Sturmian bounds for H₆⁵⁺ as a centred pentagon

Nucleus 1 (charge 1) is at (0,0,0); nuclei 2–6 (charge 1) are at height z = 0, 4 from the z axis, at azimuths 0°, 72°, …, 288°. They are held fixed. An electron in ℝ³, at distances r₁, …, r₆ from them, has H = −½Δ − 1/r₁ − … − 1/r₆ in atomic units. We enclose its ground energy E.

Bounds are rounded outwards (lower ones down, upper ones up), and the ratios Mv/v up for E's lower bound and down for its upper one. Gaps and percentages of −E come from the printed bounds.

The point group D₅h makes the sites within {2–6} equivalent. The table gives the distances Rᵢⱼ, the potential of the other charges Zⱼ, and ⟨H⟩ (rounded up) in each nucleus's own 1s orbital. Distances, overlaps and matrices are shown rounded, but used unrounded.
site | to 1 | to 2 | to 3 | to 4 | to 5 | to 6 | Σ Zⱼ/Rᵢⱼ | 1s energy
1 | 0 | 4 | 4 | 4 | 4 | 4 | 1.25 | −1.74
2 | 4 | 0 | 4.70 | 7.61 | 7.61 | 4.70 | 0.938 | −1.43
Site 1 gives E ≤ −1.74, and merging all 6 units of charge gives E ≥ −18.

In the inner product of −½Δ + k²/2, k/rᵢ = Σₙ Pᵢₙ/n, where Pᵢₙ projects on the n² Sturmians of shell n about site i (hydrogen orbitals, all with exponent k). So H ≥ −k²/2 exactly when K = Σ ZᵢPᵢₙ/n is at most k (Birman–Schwinger). Past shell N, replacing 1/n by 1/(N+1) raises K and gives a lower bound on E, while replacing it by 0 gives an upper bound. As Σₙ Pᵢₙ = 1, either leaves a finite matrix.

For N = 1, K ≤ 3 + ½Σ ZᵢPᵢ₁, and that sum's nonzero eigenvalues are those of Mᵢⱼ = S(Rᵢⱼ)Zⱼ, with the overlap S(R) = (1+kR)e^(−kR). For a positive v, the top one lies between the least and greatest (Mv)ᵢ/vᵢ (Collatz–Wielandt). At k = 3.55, S(4) = 1.0×10⁻⁵ and the rest are under 0.0005. With v = 1 the greatest ratio is 1.001. So K ≤ 3 + 1.001/2 ≤ 3.55, and E ≥ −6.30125.
For the upper bound, K ≥ Σ ZᵢPᵢ₁. At k = 1.15, S(4) = 0.056, S(4.70) = 0.029 and S(7.61) = 0.0015. Here are M, with its columns summed over equivalent sites, and a v:
M | 1 | 2–6 | v | Mv/v
1 | 1 | 0.281 | 5 | 1.168
2 | 0.056 | 1.061 | 3 | 1.154
So K reaches 1.154 ≥ 1.15, and E ≤ −0.66125.

For N = 2, K ≤ 2 + Σ Zᵢ(2Pᵢ₁/3 + Pᵢ₂/6). The ground state is positive, hence symmetric, which leaves 5 functions: the 1s, the 2s and the 2p that points away from the centroid, each summed over equivalent sites and divided by the root of their number. With w = kR, overlaps along a bond are e^(−w) times −2w²/3 (1s, 2s), 1+w−2w²/3+w³/3 (2s, 2s), 2w(1+w)/3 (1s, facing 2p), w(1+w−w²)/3 (2s, facing 2p), 1+w−w³/3 (parallel 2pσ) and 1+w+w²/3 (2pπ). At k = 2.7, let G be the Gram matrix, and d be 2.7 − 2 divided by 2Zᵢ/3 or Zᵢ/6. Then G ≤ diag(d) proves K ≤ k.
G | 1s on 1 | 2s on 1 | 1s on 2–6 | 2s on 2–6 | 2p on 2–6 | d
1s on 1 | 1.000 | 0.000 | 0.001 | −0.004 | −0.004 | 1.05
2s on 1 | 0.000 | 1.000 | −0.004 | 0.016 | 0.017 | 4.2
1s on 2–6 | 0.001 | −0.004 | 1.000 | −0.001 | −0.0004 | 1.05
2s on 2–6 | −0.004 | 0.016 | −0.001 | 1.004 | 0.002 | 4.2
2p on 2–6 | −0.004 | 0.017 | −0.0004 | 0.002 | 1.002 | 4.2
diag(d) − G has the positive pivots 0.0500, 3.20, 0.0499, 3.20 and 3.20, so E ≥ −3.645.

More shells, with k tuned, give these bounds in interval arithmetic. Only functions invariant under D₅h are needed, as the ground state is positive.
N | functions | tail 6/(N+1) | lower | upper | gap/(−E) | time
1 | 2 | 3 | −6.13 | −0.66 | 311% | 20 ms
2 | 5 | 2 | −3.56 | −0.83 | 155% | 20 ms
3 | 11 | 3/2 | −2.54 | −1.10 | 82% | 20 ms
4 | 19 | 6/5 | −2.06 | −1.34 | 41% | 20 ms
6 | 47 | 6/7 | −1.82 | −1.68 | 8.0% | 20 ms
8 | 94 | 2/3 | −1.782 | −1.736 | 2.6% | 40 ms
12 | 263 | 6/13 | −1.768 | −1.753 | 0.85% | 0.2 s
16 | 565 | 6/17 | −1.7641 | −1.7579 | 0.35% | 0.5 s
20 | 1038 | 2/7 | −1.7630 | −1.7595 | 0.20% | 1.9 s
From N = 12 to 20 the gap falls like N^−2.8. The upper bound passes site 1's −1.74 by N = 12. An uncertified Ritz calculation in 258 Gaussians gives −1.7616.

A cut only misprices the weight beyond it. Here, uncertified, are the N = 20 trial state's weights ⟨Pᵢₙ⟩ in percent, the Gaussians' ⟨1/rᵢ⟩ = −∂E/∂Zᵢ, and the same derivative of the N = 2 lower bound.
site | n=1 | 2 | 3 | 4 | 5 | 6 | 7 | n>7 | ⟨1/rᵢ⟩ | at N=2
1 | 62.9 | 26.0 | 6.8 | 2.4 | 0.8 | 0.5 | 0.2 | 0.4 | 0.945 | 1.71
2 | 1.1 | 2.4 | 8.5 | 21.6 | 30.3 | 19.7 | 6.6 | 9.8 | 0.258 | 1.08
So ⟨−½Δ⟩ ≈ −1.762 + 0.945 + 5×0.258 ≈ 0.47. Cutting only some sites from 16 shells to 2 drops the lower bound from −1.765 to −3.556 for {2–6} (102% of −E) and −1.778 for {1} (0.74%).

Changing the charge of {2–6}, at N = 16:
charge | E
0.25 | [−0.8139, −0.8106]
0.5 | [−1.1284, −1.1238]
0.75 | [−1.4445, −1.4391]
1 | [−1.7641, −1.7579]
1.25 | [−2.0963, −2.0862]
1.5 | [−2.506, −2.455]
E is concave in it, with slope −5⟨1/r₂⟩. So the chords from 1 to 0.5 and 1.25 prove 0.25 ≤ ⟨1/r₂⟩ ≤ 0.271.